Is there a complete gap above band 1 of a centred rectangular lattice with plane group cm?

An atom in the infinite continuum has H = −∇² + V with

V = 4 cos x sin y + 3 sin 2y.

The coordinates are the phases bᵢ·r of the conventional cell's reciprocal basis, so ∇² = ∂x² + 0.75∂y², with energies in units of ħ²b₁²/2m. Reciprocal vectors G = (h, j) have integer entries with h + j even, and |G|² = h² + 0.75j². Bound Δ = min E₂(k) − max E₁(k), over the whole Brillouin zone of the primitive cell.

Bounds are rounded outwards (lower ones down, upper ones up), and squared distances are rounded up. Percentages and bounds on Δ come from the printed numbers, unless marked “before rounding” or “by slope”.

Term by term V ≥ −(4×1 + 3×1) = −7, and subdividing the cell proves V ≥ v = −6.1. Treated as separate oscillators (uncertified), the wells give Δ ≈ 2.6.

well at (in units of π) | per primitive cell | V | curvatures κ | quanta √(2κ) | lowest level
(0, 1.69) | 1 | −6.10 | 3.31, 10.8 | 2.57, 4.65 | −2.49

Symmetry and time reversal leave 1/4 of the zone, a quadrilateral with corners Γ = (0, 0), (0, 1), (7/8, 0) and (1/8, 1), where |k|² ≤ 49/64. Plane waves up to a cutoff give upper bounds. On the rest H(k) ≥ d(G) = (|G| − |k|max)² − 6.1. If every d exceeds −0.5, subtracting Σ V|G⟩⟨G|V/(d + 0.5) over them (Schur) gives a lower matrix, whose levels below −0.5 are lower bounds at every k. Where a coarse search puts the edges, the two matrices give:

G² up to | waves | least d | E₁ at (0, 1) | E₂ at (11/20, 1/5)
4 | 9 | (√7 − 0.875)² − 6.1 ≈ −3.0 | ≤ −2.25, no lower bound | ≤ −0.13, no lower bound
12 | 23 | (√15.75 − 0.875)² − 6.1 ≈ 3.5 | [−2.831, −2.750] | [−0.83, −0.69]
27 | 47 | (√27.75 − 0.875)² − 6.1 ≈ 13.2 | [−2.78044, −2.77978] | [−0.72728, −0.72636]
52 | 99 | (√55.75 − 0.875)² − 6.1 ≈ 37.3 | [−2.78022, −2.78021] | [−0.72689, −0.72688]

With 99 waves, the symmetry points and corners show that Δ ≤ −0.72 + 2.79 = 2.07:

k | levels for V = 0 | E₁ | E₂
Γ | 0, 7/4 (×4) | [−2.80, −2.79] | [−0.63, −0.62]
(1/2, 1/2) | 7/16 (×2) | [−2.79, −2.78] | [−0.73, −0.72]
(0, 1) | 3/4 (×2) | [−2.79, −2.78] | [−0.70, −0.69]
(7/8, 0) | 0.77 (×3) | [−2.79, −2.78] | [−0.71, −0.70]

In between, use that H(k) − |k|² is affine in k. Cut the domain into six cells and freeze the lowest state of each centre. Its energy is at least E₁ and convex in k, so the corners prove E₁ ≤ −2.58:

corners | top Ritz value there
Γ, (0, 1), (1/16, 1/2) | −2.61, −2.58, −2.78
Γ, (7/16, 0), (1/2, 1/2) | −2.68, −2.75, −2.66
Γ, (1/2, 1/2), (1/16, 1/2) | −2.68, −2.66, −2.75
(1/16, 1/2), (0, 1), (1/8, 1) | −2.70, −2.75, −2.75
(1/16, 1/2), (1/2, 1/2), (1/8, 1) | −2.73, −2.69, −2.68
(7/16, 0), (7/8, 0), (1/2, 1/2) | −2.73, −2.68, −2.69

For E₂, cut the domain afresh, and in each cell add to the lower matrix a large multiple of the projector on the centre's lowest state. That has rank one, so the least eigenvalue μ is still at most E₂. For any point c, μ − |k − c|² is concave in k, so its least value at the corners bounds the whole cell. With rounded entries this gives E₂ ≥ −0.87:

corners | μ there | c | squared distance to c | least difference
Γ, (0, 1), (1/8, 1) | −0.63, −0.70, −0.71 | (0.07, 0.55) | 0.24, 0.16, 0.16 | −0.87
Γ, (1/4, 1/4), (1/16, 1/2) | −0.64, −0.70, −0.67 | (0.13, 0.27) | 0.08, 0.02, 0.05 | −0.72
Γ, (7/16, 0), (1/2, 1/2) | −0.72, −0.73, −0.78 | (0.28, 0.28) | 0.14, 0.09, 0.09 | −0.87
(1/16, 1/2), (1/2, 1/2), (1/8, 1) | −0.70, −0.79, −0.72 | (0.35, 0.7) | 0.12, 0.06, 0.12 | −0.85
(1/4, 1/4), (1/2, 1/2), (1/16, 1/2) | −0.68, −0.78, −0.71 | (0.36, 0.5) | 0.06, 0.02, 0.09 | −0.80
(7/16, 0), (7/8, 0), (1/2, 1/2) | −0.75, −0.78, −0.74 | (0.69, 0.2) | 0.10, 0.07, 0.11 | −0.85

Conversely, E₁ ≥ −2.7802189 at (0, 1) and E₂ ≤ −0.7278975 at about (0.590, 0.0002), found by the bisection below, so Δ ≤ 2.0523214. The slack is the distance to that, as a share of its size. Now bisect the worst cell repeatedly, each half keeping its parent's bound if that is better. Here the corner values and distances aren't rounded. For comparison, the last column uses only that √(E + 6.1) has slope at most 1 in k, with at least as many cells.

cells | max E₁ ≤ | min E₂ ≥ | Δ ≥ | slack | time | Δ ≥, by slope
2 + 2 | −2.40 | −1.20 | 1.20 | 42% | 29 ms | −3.00
6 + 6 | −2.58 | −0.87 | 1.71 | 17% | 0.1 s | −1.48
24 + 24 | −2.743 | −0.748 | 1.995 | 2.8% | 0.5 s | 0.36
100 + 100 | −2.7770 | −0.7290 | 2.0480 | 0.21% | 2.2 s | 1.35
400 + 400 | −2.7802120 | −0.7278977 | 2.0523143 | 0.00035% | 9.2 s | 1.72

So 2.0523143 ≤ Δ ≤ 2.0523214, and the gap is complete. Before rounding, the cutoff's uncertainty in the two levels behind the upper bound makes up 4.5% of this interval. Discarding the cells whose bounds rule them out puts the maximum within 0.3 of (0, 1) and the minimum within 0.018 of (0.59, 0), up to symmetry, so the gap is indirect. The oscillator estimate is about 1.3 times the gap.

The same proof at other depths gives:

V scaled by | max E₁ | min E₂ | Δ
0.25 | [0.09, 0.11] | [0.50, 0.51] | [0.39, 0.42]
0.5 | [−0.77, −0.76] | [0.30, 0.32] | [1.06, 1.09]
0.75 | [−1.74, −1.73] | [−0.12, −0.10] | [1.61, 1.64]
1 | [−2.7802189, −2.7802120] | [−0.7278977, −0.7278975] | [2.0523143, 2.0523214]